Ground-state bootstrap of a triangle of quartic oscillators

On the whole of ℝ³, with ħ = 1, H = ½(p_x² + p_y² + p_z²) + V and
  V = (x² + y² + z²) + 0.25(x⁴ + y⁴ + z⁴) + 2(xz + yz) − 0.5xy + 0.1x.
Bound the ground energy E₀ on both sides.

Bounds, including derived ones, are rounded outwards (lower ones down, upper ones up). Widths, growth factors and percentages come from the printed numbers, and keep two significant digits.

Expanded, V = 0.25x⁴ + 0.25y⁴ + 0.25z⁴ + x² − 0.5xy + 2xz + y² + 2yz + z² + 0.1x. The partial derivatives of V are
  V_x = x³ + 2x − 0.5y + 2z + 0.1
  V_y = y³ − 0.5x + 2y + 2z
  V_z = z³ + 2x + 2y + 2z
Stationarity, ⟨[H, O]⟩ = 0, gives
  O = xp_x: ⟨p_x²⟩ = ⟨x⁴⟩ + 2⟨x²⟩ − 0.5⟨xy⟩ + 2⟨xz⟩ + 0.1⟨x⟩
  O = yp_y: ⟨p_y²⟩ = ⟨y⁴⟩ − 0.5⟨xy⟩ + 2⟨y²⟩ + 2⟨yz⟩
  O = zp_z: ⟨p_z²⟩ = ⟨z⁴⟩ + 2⟨xz⟩ + 2⟨yz⟩ + 2⟨z²⟩
  O = p_x: ⟨x³⟩ + 2⟨x⟩ − 0.5⟨y⟩ + 2⟨z⟩ + 0.1 = 0
  O = p_y: ⟨y³⟩ − 0.5⟨x⟩ + 2⟨y⟩ + 2⟨z⟩ = 0
So E₀ = ⟨ε⟩, with ε = 0.75x⁴ + 0.75y⁴ + 0.75z⁴ + 2x² − xy + 4xz + 2y² + 4yz + 2z² + 0.15x.

Every state has ⟨O†O⟩ ≥ 0, and the ground state also has ⟨O†[H, O]⟩ ≥ 0, as O cannot lower its energy. For O = ∂_x + W, with a polynomial W, these are ⟨P⟩ ≥ 0 and ⟨N⟩ ≥ 0, where
  P = xV_x + W² − W_x, N = ½V_xx − 2WV_x + 0.5|∇W|², and likewise in the other variables.

From below:
  O = ∂_x + 0.1 + 1.4x − 0.4y + 0.7z: P₁ = x⁴ + 3.96x² − 1.62xy + 3.96xz + 0.16y² − 0.56yz + 0.49z² + 0.38x − 0.08y + 0.14z − 1.39
  O = ∂_y + 0.1 − 0.4x + 1.4y + 0.7z: P₂ = y⁴ + 0.16x² − 1.62xy − 0.56xz + 3.96y² + 3.96yz + 0.49z² − 0.08x + 0.28y + 0.14z − 1.39
  O = ∂_z − 0.1 + 0.7x + 0.7y + 1.4z: P₃ = z⁴ + 0.49x² + 0.98xy + 3.96xz + 0.49y² + 3.96yz + 3.96z² − 0.14x − 0.14y − 0.28z − 1.39
  ε − 0.5P₁ − 0.5P₂ − 0.5P₃ = 0.25x⁴ + 0.25y⁴ + 0.25z⁴ − 0.305x² + 0.13xy + 0.32xz − 0.305y² + 0.32yz − 0.47z² + 0.07x − 0.03y + 2.085
This equals 1.1 + vᵀGv, where the positive pivots of G's Gaussian elimination show that it is a sum of squares:
  v = (z², y², x², z, y, x, 1), G = [0.25, 0, 0, 0, 0, 0, −0.36; 0, 0.25, 0, 0, 0, 0, −0.22; 0, 0, 0.25, 0, 0, 0, −0.24; 0, 0, 0, 0.25, 0.16, 0.16, 0; 0, 0, 0, 0.16, 0.135, 0.065, −0.015; 0, 0, 0, 0.16, 0.065, 0.175, 0.035; −0.36, −0.22, −0.24, 0, −0.015, 0.035, 0.985], pivots ≈ 0.25, 0.25, 0.25, 0.25, 0.033, 0.030, 0.025
Hence E₀ ≥ 1.1.

From above:
  O = ∂_x + 2.1x − 0.04y + 0.23z: N₄ = −4.2x⁴ + 0.08x³y − 0.46x³z − 6.9x² + 2.26xy − 9.32xz − 0.04y² + 0.39yz − 0.92z² − 0.42x + 0.008y − 0.046z + 3.23225
  O = ∂_y − 0.04x + 2.2y + 0.23z: N₅ = 0.08xy³ − 4.4y⁴ − 0.46y³z − 0.04x² + 2.36xy + 0.39xz − 7.3y² − 9.72yz − 0.92z² + 3.44725
  O = ∂_z + 0.23x + 0.23y + 2.3z: N₆ = −0.46xz³ − 0.46yz³ − 4.6z⁴ − 0.92x² − 1.84xy − 10.12xz − 0.92y² − 10.12yz − 7.7z² + 3.6979
  −ε − 0.234N₄ − 0.227N₅ − 0.194N₆ + 0.023V_x + 0.007V_y − 0.033V_z = 0.2328x⁴ − 0.01872x³y + 0.10764x³z − 0.01816xy³ + 0.08924xz³ + 0.2488y⁴ + 0.10442y³z + 0.08924yz³ + 0.1424z⁴ + 0.023x³ + 0.007y³ − 0.033z³ − 0.19784x² + 0.2924xy + 0.05563xz − 0.15506y² + 0.07846yz − 0.08208z² − 0.07522x − 0.065372y + 0.004764z − 2.25396485
This is −2.51 plus a sum of squares, whose exact Gram matrix has size 10.
Hence E₀ ≤ 2.51.

Give weight 1 to x, y and z and weight 2 to each momentum. Both conditions, for all O up to a total weight, and stationarity, for products of two such O, form a semidefinite program in the moments. Its least and greatest ⟨H⟩ bound E₀, and its duals are checked exactly. The width between the bounds is relative to the zero-point energy, E₀ − min V ≈ 2.89.

constraints | free moments | lower | upper | width | seconds
⟨V⟩ with position moments only | 34 | −0.9461 | none | — | 0.02
weight 2, without ⟨O†[H, O]⟩ ≥ 0 | 28 | 1.31 | none | — | 0.03
weight 2 (13 operators) | 46 | 1.31 | 2.33 | 0.35 | 0.08
weight 3 (32 operators) | 134 | 1.935 | 2.06 | 0.043 | 1
weight 4 (71 operators) | 263 | 1.94725 | 1.9549 | 0.0026 | 30

Trial states give E₀ ≤ 2.24 (Hartree product) and E₀ ≤ 1.94745 (24 oscillator states a variable). The bootstrap's upper bound passes the first at weight 3.

With constraints left out at weight 3, each bound's distance from the opposite end of the best interval, [1.94725, 1.94745], grows by the factor in brackets:

restriction | lower | upper
momenta appear in no product | 1.928 (×1.6) | 2.19 (×2.2)
⟨O†O⟩ only without momenta | 0.61 (×110) | 2.20 (×2.2)
⟨O†[H, O]⟩ ≥ 0 only to weight 2, stationarity kept | 1.31 (×51) | 2.33 (×3.4)
⟨O†O⟩ only to weight 2 | 1.32 (×50) | 2.33 (×3.4)
no O of weight 3 acts on z | 1.78 (×13) | 2.10 (×1.4)

The same constraints bound other means. The further columns are uncertified.

mean of | certified at weight 3 | a loose optimum at weight 2, without ⟨O†[H, O]⟩ ≥ 0 | Hartree product state
x | [−0.41, 0.18] | −0.025 | −0.58
y | [−0.39, 0.20] | −0.0071 | −0.55
z | [−0.25, 0.49] | 0.011 | 0.70
x² | [0.43, 0.62] | 0.97 | 0.59
y² | [0.43, 0.61] | 0.97 | 0.57
z² | [0.52, 0.80] | 1.31 | 0.74
xy | [0.18, 0.37] | 0.71 | 0.32
yz | [−0.49, −0.25] | −0.90 | −0.39
xz | [−0.49, −0.25] | −0.90 | −0.40

The covariance of x and y is in [0.02, 0.46], so they are correlated. The variance of z is at least 0.279, so the dipole sum rule makes its polarizability at least 4 × 0.279² ≥ 0.311. A Gaussian with variances 0.26, 0.26 and 0.25, centred at (−0.56, −0.54, 0.69), gives E₀ ≤ 2.253, above the best upper bound by 11% of the zero-point energy.